An electron in an orthorhombic nanocrystal with 16 facets

In nm, the crystal is cut out by x + y ≤ 8, y + z ≤ 6 and x + y + z ≤ 11, with their images under all sign changes. Bound the lowest eigenvalue λ of the continuum −∇² with hard walls, and the confinement energy 38.1λ/m meV for an effective mass of m = 0.13 electron masses.

Bounds are rounded outwards (lower ones down, upper ones up). Gaps, percentages and energies in meV come from the printed bounds.

facet | copies | corners | area | distance from (0, 0, 0) | copies×area/distance
x + y = 8 | 4 | (8, 0, −3), (5, 3, −3), (2, 6, 0), (5, 3, 3), (8, 0, 3) | 27√2 | 4√2 | 27
y + z = 6 | 4 | (−2, 6, 0), (−5, 3, 3), (−5, 0, 6), (5, 0, 6), (5, 3, 3), (2, 6, 0) | 51√2 | 3√2 | 68
x + y + z = 11 | 8 | (8, 0, 3), (5, 3, 3), (5, 0, 6) | 9√3/2 | 11√3/3 | 108/11

The volume is 288 + 408 + 132 = 828, and a ball of that volume has a lower level (Faber–Krahn), so λ ≥ 0.2908. A trial state that is constant on scaled copies of the surface gives λ ≤ π²Σ(area/distance)/(3×volume) ≈ π²×104.82/(3×828.00), at most 0.4165.

The section at height z or −z has the area S = 120 − 8z − 2z² for 0 ≤ z ≤ 3 and 192 − 44z + 2z² for 3 ≤ z ≤ 6. By Faber–Krahn in the plane it costs at least V = (2.4048255…)²π/S, so the lowest level of −f″ + Vf is a lower bound. With each slab's least V, integrate −f″ + Vf = 0.261f downwards from f(6) = 0:

down to z | largest S | V ≥ | −f′/f
5.6 | 8.320 | 2.18 | 2.75
5.2 | 17.28 | 1.05 | 1.49
4.8 | 26.88 | 0.675 | 1.04
4.4 | 37.12 | 0.489 | 0.802
4 | 48.00 | 0.378 | 0.643
3.6 | 59.52 | 0.305 | 0.526
3.2 | 71.68 | 0.253 | 0.432
2.8 | 81.92 | 0.221 | 0.354
2.4 | 89.28 | 0.203 | 0.290
2 | 96.00 | 0.189 | 0.234
1.6 | 102.1 | 0.177 | 0.183
1.2 | 107.52 | 0.168 | 0.136
0.8 | 112.3 | 0.161 | 0.090
0.4 | 116.5 | 0.155 | 0.046
0 | 120.0 | 0.151 | 0.0018

With no node and f still growing at the middle, λ ≥ 0.261. Among states even under x → −x, y → −y and z → −z, Liu's Crouzeix–Raviart bound (10676 faces) puts the first two levels above 0.326 and 0.738. Given the second, Lehmann–Goerisch turns each Ritz upper bound into a lower one, here with polynomials on 52 tetrahedra:

degree | functions | lower | upper | gap/upper | time
2 | 76 | 0.3403 | 0.3489 | 2.5% | 20 ms
3 | 247 | 0.34407 | 0.34431 | 0.070% | 30 ms
4 | 576 | 0.344170 | 0.344211 | 0.012% | 0.1 s
6 | 1916 | 0.3441893 | 0.3441946 | 0.0015% | 0.5 s

With 0.3441893 ≤ λ ≤ 0.3441946, the energy is 100.873 to 100.876 meV, of which Faber–Krahn proves 84% and the slices 76%. The lowest level that is odd under x → −x lies in [0.54206, 0.54223], by the same method, so it is 57.989 to 58.042 meV higher. The lowest level that is odd under y → −y lies in [0.78535, 0.78568], by the same method, so it is 129.29 to 129.40 meV higher. The lowest level that is odd under z → −z lies in [0.74815, 0.74856], by the same method, so it is 118.39 to 118.52 meV higher.